Three lower bounds compared for a cosh-type well in two-dimensional hyperbolic space

(a) A particle in two-dimensional hyperbolic space of curvature −1 has H = −∇² + V with V = cosh⁴r − 12 sech²r + 6 sech⁴r (ħ²/2m = 1), where r is the distance from a fixed point. E₀ is its lowest energy. Bound E₀ by a solvable potential, by a factorization and by Temple's inequality.
(b) As in (a), with V = cosh⁴r − 12 sech²r + 10 sech⁴r.

Bounds are rounded outwards (lower ones down, upper ones up), and energy variances are rounded up. Gaps, percentages and ratios of misses come from the rounded numbers as printed.

(a) The ground state has no node, so work among radial states. Here ∇²ψ = ψ″ + ψ′ coth r, with weight sinh r. Put y = sech²r ∈ (0, 1], so that y′ = −2y tanh r, tanh²r = 1 − y and V = 1/y² − 12y + 6y².

The Pöschl–Teller potential V₀ = −12y has levels eₙ = 1/4 − (5/2 − 2n)² for n < 5/4, and a continuum from 1/4. Since
  y²(V − V₀ − 39/8) = 1 − 39y²/8 + 6y⁴ = 6(y² − 13/32)² + 5/512 ≥ 0
min–max gives E₀ ≥ −6 + 39/8 = −9/8.

For real W(r), integrating ‖ψ′ + Wψ‖² by parts gives H = A†A + U, with A = d/dr + W and U = V + div W − W², where div W = W′ + W coth r. As A†A ≥ 0, E₀ ≥ inf U, and a number lies under U if the difference can be written with no negative term. With W = (a/y + b) tanh r, U = (1 − a²)/y² + (a² − 2ab + 3a)/y + 2ab − b² − a + b + (b² + b − 12)y + 6y², and inf U is largest near a = 1.00 and b = 1.69. For W = (1/y + 5/3) tanh r,
  div W = 3/y + 2/3 + 5y/3 and W² = 1/y² + 7/(3y) − 5/9 − 25y/9
  U = 2/(3y) + 11/9 − 68y/9 + 6y²
  y(U + 1/5) = 2/3 + 64y/45 − 68y²/9 + 6y³ = (y − 3/4)²(713/1080 + 6y) + (847/1080)(y − 27/44)² ≥ 0
so E₀ ≥ −1/5 = −0.2.

Let E₁ be the next level in this sector. The Pöschl–Teller potential V₀ = −30y has levels eₙ = 1/4 − (9/2 − 2n)² for n < 9/4, and a continuum from 1/4. Since
  y²(V − V₀ − 113/8) = 1 − 113y²/8 + 18y³ + 6y⁴ = y(y − 5/12)²(23 + 6y) + 4(y − 1/2)² + y/144 ≥ 0
min–max gives E₁ ≥ −6 + 113/8 = 65/8. If E₁ ≥ ρ, then (H − E₀)(H − ρ) ≥ 0, so a state of mean energy η < ρ and variance σ² gives Temple's bounds η − σ²/(ρ − η) ≤ E₀ ≤ η.

For ψ = φ = (sech r)^(11/2), (H + 99/4)ψ = (1/y² + 95y/4 + 6y²)φ. Averaging over the normalized φ², ⟨yⁿ⁺¹⟩/⟨yⁿ⟩ = (n + 5)/(n + 6), so ⟨1/y⁴⟩ = 5, ⟨1/y²⟩ = 5/3, ⟨1/y⟩ = 5/4, ⟨y⟩ = 5/6, ⟨y²⟩ = 5/7, ⟨y³⟩ = 5/8 and ⟨y⁴⟩ = 5/9. Then
  (ψ, (H + 99/4)ψ) = ⟨1/y² + 95y/4 + 6y²⟩ = 5/3 + 475/24 + 30/7 = 4325/168
  ‖(H + 99/4)ψ‖² = ⟨1/y⁴ + 95/(2y) + 12 + 9025y²/16 + 285y³ + 36y⁴⟩ = 5 + 475/8 + 12 + 45125/112 + 1425/8 + 20 = 75869/112
so η = −99/4 + 4325/168 = 167/168 and σ² = 75869/112 − (4325/168)² < 14.7. Thus E₀ ≥ 167/168 − 14.7/(65/8 − 167/168) > −1.07.

So −0.20 ≤ E₀ ≤ 1.00, a gap of 24% of the zero-point energy (5.08). Numerically (uncertified) E₀ ≈ 0.084. On the same scale the lower bounds −1.13, −0.20 and −1.07 miss it by 24%, 5.6% and 23%, and the upper by 18%. Here the factorization comes 1.154/0.284 ≈ 4.1 times closer than Temple's inequality.

(b) Put y = sech²r ∈ (0, 1], so that y′ = −2y tanh r, tanh²r = 1 − y and V = 1/y² − 12y + 10y².

The Pöschl–Teller potential V₀ = −6y has levels eₙ = 1/4 − (3/2 − 2n)² for n < 3/4, and a continuum from 1/4. Since
  y²(V − V₀ − 8/3) = 1 − 8y²/3 − 6y³ + 10y⁴ = (y − 2/3)²(8/9 + 22y/3 + 10y²) + (16/9)(y − 7/12)² ≥ 0
min–max gives E₀ ≥ −2 + 8/3 = 2/3.

With W = (a + by) tanh r, U = 1/y² + a − a² + (a² − 2ab + a − b − 12)y + (2ab − b² + 3b + 10)y² + b²y³, and inf U is largest near a = 4.48 and b = −2.98. For W = (9/2 − 3y) tanh r,
  div W = 9/2 + 15y/2 − 9y² and W² = 81/4 − 189y/4 + 36y² − 9y³
  U = 1/y² − 63/4 + 171y/4 − 35y² + 9y³
  y²(U − 19/10) = 1 − 353y²/20 + 171y³/4 − 35y⁴ + 9y⁵ = (y − 1/2)²[(1 − y)[y(17 − 9y) + 5/2] + 3/32] + (121/160)(y − 15/22)² ≥ 0
so E₀ ≥ 19/10 = 1.9.

The Pöschl–Teller potential V₀ = −30y has levels eₙ = 1/4 − (9/2 − 2n)² for n < 9/4, and a continuum from 1/4. Since
  y²(V − V₀ − 74/5) = 1 − 74y²/5 + 18y³ + 10y⁴ = (y − 2/5)²(2/5 + 26y + 10y²) + 4(y − 12/25)² + 9/625 ≥ 0
min–max gives E₁ ≥ −6 + 74/5 = 44/5.

For ψ = (1 − 2y/3)φ with φ = (sech r)^(11/2), (H − 3)ψ = (1/y² − 2/(3y) − 111/4 + 233y/4 − 49y²/2 − 20y³/3)φ. Averaging over the normalized φ², ⟨yⁿ⁺¹⟩/⟨yⁿ⟩ = (n + 5)/(n + 6), so ⟨1/y⁴⟩ = 5, ⟨1/y³⟩ = 5/2, ⟨1/y²⟩ = 5/3, ⟨1/y⟩ = 5/4, ⟨y⟩ = 5/6, ⟨y²⟩ = 5/7, ⟨y³⟩ = 5/8, ⟨y⁴⟩ = 5/9, ⟨y⁵⟩ = 1/2 and ⟨y⁶⟩ = 5/11. Then
  ‖ψ‖² = ⟨1 − 4y/3 + 4y²/9⟩ = 1 − 10/9 + 20/63 = 13/63
  (ψ, (H − 3)ψ) = ⟨1/y² − 4/(3y) − 983/36 + 307y/4 − 190y²/3 + 29y³/3 + 40y⁴/9⟩ = 5/3 − 5/3 − 983/36 + 1535/24 − 950/21 + 145/24 + 200/81 = −169/2268
  ‖(H − 3)ψ‖² = ⟨1/y⁴ − 4/(3y³) − 991/(18y²) + 307/(2y) + 30883/48 − 77125y/24 + 685685y²/144 − 9937y³/4 − 2117y⁴/12 + 980y⁵/3 + 400y⁶/9⟩ = 5 − 10/3 − 4955/54 + 1535/8 + 30883/48 − 385625/144 + 489775/144 − 49685/32 − 10585/108 + 490/3 + 2000/99 = 12469/9504
so η = 3 + (−169/2268)/(13/63) = 95/36 and σ² = (12469/9504)/(13/63) − (13/36)² < 6.23. Thus E₀ ≥ 95/36 − 6.23/(44/5 − 95/36) > 1.62.

So 1.90 ≤ E₀ ≤ 2.64, a gap of 18% of the zero-point energy (4.04). Numerically (uncertified) E₀ ≈ 2.401. On the same scale the lower bounds 0.66, 1.90 and 1.62 miss it by 43%, 12% and 19%, and the upper by 5.9%. Here the factorization comes 0.781/0.501 ≈ 1.6 times closer than Temple's inequality.